Replacing the long-range repulsion in a C₁₂H₁₂ hydrocarbon with one hexagon by a short-range lower bound

The molecule is C₁₂H₁₂, with the SMILES C=CC=C1C=CC(C=C)=CC1=C. Its 12 carbons, numbered in that order, have one π orbital each, and the 12 bonds are 1–2–…–9, 10–11–12, 4–11 and 7–10. The Hamiltonian is H = −Σ tᵢⱼhᵢⱼ + U Σ nᵢ↑nᵢ↓ + Σ Vᵢⱼ(nᵢ − 1)(nⱼ − 1), where hᵢⱼ = Σσ (c†ᵢσ cⱼσ + h.c.) hops along a bond. The hopping tᵢⱼ is 2.2 eV on 2–3, 4–5, 4–11, 6–7, 7–8 and 10–11, and 2.6 eV on the other bonds, with U = 11.13 eV. The geometry is idealized as flat, with bonds of 1.4 Å, regular rings, radial bonds from the rings and 120° angles in the chains; 1–2–3–4, 2–3–4–11 and 10–7–8–9 are trans. The last sum has each pair of atoms once. At r Å apart, Vᵢⱼ is the Mataga–Nishimoto form U/(1 + Ur/14.4) rounded to 0.01 eV, which at the shortest distances gives 5.35 eV at 1.40 Å, 3.87 eV at 2.425 Å and 3.52 eV at 2.80 Å.

E₀ is the lowest energy of this finite Pariser–Parr–Pople model with 12 π electrons. How much of the repulsion can a short-range model keep, while staying below it as an operator?

Bounds are rounded outwards (lower ones down, upper ones up), and the uniform repulsion W is rounded down. Errors come from the printed numbers.

Up to one-body terms the repulsion is ½Σᵢⱼ Vᵢⱼnᵢnⱼ, with Vᵢᵢ = U. Some of its rows are:
atom 1: 11.13, 5.35, 3.87, 2.88, 2.62, 2.09, 1.87, 1.58, 1.49, 1.95, 2.34, 2.27
atom 2: 5.35, 11.13, 5.35, 3.87, 3.52, 2.62, 2.27, 1.87, 1.74, 2.34, 2.88, 2.62
atom 3: 3.87, 5.35, 11.13, 5.35, 3.87, 2.88, 2.62, 2.09, 1.87, 2.88, 3.87, 3.52
atom 4: 2.88, 3.87, 5.35, 11.13, 5.35, 3.87, 3.52, 2.62, 2.27, 3.87, 5.35, 3.87
atom 5: 2.62, 3.52, 3.87, 5.35, 11.13, 5.35, 3.87, 2.88, 2.62, 3.52, 3.87, 2.88
atom 6: 2.09, 2.62, 2.88, 3.87, 5.35, 11.13, 5.35, 3.87, 3.52, 3.87, 3.52, 2.62

Put xᵢ = nᵢ − 1, so that Σxᵢ = 0; all eigenvalues below are on such neutral vectors. If V − W is positive semidefinite on them, dropping ½x·(V − W)x can only lower the energy. This is Onsager's argument, and it leaves the repulsion W and a one-body potential. The simpler model's ground state, tried in the full H, also gives an upper bound. A uniform on-site W can be as large as V's least eigenvalue, 4.489 eV, whose charge pattern is (0.04, −0.13, 0.24, −0.49, 0.34, −0.31, 0.38, −0.15, 0.08, −0.31, 0.44, −0.13). With W = 4.48 eV, the dropped term's mean in H's numerical ground state is spread over V's eigenvectors as follows.

eigenvalue v | ⟨x²⟩ along it | ½(v − 4.48)⟨x²⟩
4.489 | 0.5754 | 0.003
4.815 | 0.5013 | 0.084
5.122 | 0.4604 | 0.148
5.409 | 0.4743 | 0.220
5.684 | 0.4747 | 0.286
6.263 | 0.4183 | 0.373
7.102 | 0.2341 | 0.307
8.071 | 0.1593 | 0.286
9.962 | 0.1073 | 0.294
12.137 | 0.0828 | 0.317
16.326 | 0.0483 | 0.286

A small semidefinite program then chooses, for each of three ranges, a W that is positive semidefinite on neutral vectors and makes that mean nearly least, and V − W ⪰ 0 is checked exactly after rounding. The longest-ranged W is not shown. The table has each entry where some W isn't 0.

atom or pair | V | W on-site | W up to one bond
1 | 11.13 | 7.27 | 7.18
2 | 11.13 | 3.40 | 5.64
3 | 11.13 | 5.38 | 6.10
4 | 11.13 | 4.06 | 6.03
5 | 11.13 | 4.81 | 6.48
6 | 11.13 | 4.82 | 6.44
7 | 11.13 | 3.26 | 5.77
8 | 11.13 | 5.11 | 6.33
9 | 11.13 | 5.87 | 7.36
10 | 11.13 | 6.10 | 5.83
11 | 11.13 | 3.18 | 5.79
12 | 11.13 | 6.78 | 6.48
1–2 | 5.35 | 0 | 0.82
2–3 | 5.35 | 0 | 0.50
3–4 | 5.35 | 0 | 0.86
4–5 | 5.35 | 0 | 0.80
4–11 | 5.35 | 0 | 0.75
5–6 | 5.35 | 0 | 1.09
6–7 | 5.35 | 0 | 0.81
7–8 | 5.35 | 0 | 0.67
7–10 | 5.35 | 0 | 0.58
8–9 | 5.35 | 0 | 1.28
10–11 | 5.35 | 0 | 0.70
11–12 | 5.35 | 0 | 0.61

Each interacting model's energy is certified by Barta's inequality in Lieb's cone of spin-reflection-positive states, in about 14 s. The best determinant found, which breaks spin symmetry with |n↑ − n↓| up to 0.70, gives −19.637 eV, which is 2.824 eV above the last row's upper bound. Errors are measured from that bound, as shares of this correlation energy.

W | largest eigenvalue of V − W | dropped term's mean in H's state | Σ⟨nᵢ↑nᵢ↓⟩ in the simpler model | E₀ ≥ | E₀ ≤ | lower bound's error
none (Hartree) | 16.33 | 10.525 | 3.00 | −36.765 | −18.446 | 507%
uniform on-site | 11.85 | 2.604 | 2.08 | −25.408 | −22.052 | 104%
on-site | 11.43 | 1.877 | 1.97 | −24.584 | −22.164 | 75%
up to one bond | 8.73 | 0.848 | 1.87 | −23.371 | −22.392 | 32%
up to two bonds | 5.78 | 0.486 | 1.82 | −22.969 | −22.439 | 18%
all of V | 0.00 | 0.000 | 1.77 | −22.462 | −22.461 | –

Cutting V off in the fluctuations x, while keeping the one-body potential, isn't safe. Taking U alone or U and the bonds' Vᵢⱼ as W leaves least eigenvalues of −6.64 and −8.40 eV in V − W, and gives energies of about −15.426 and −22.853 eV, the first of which is above E₀.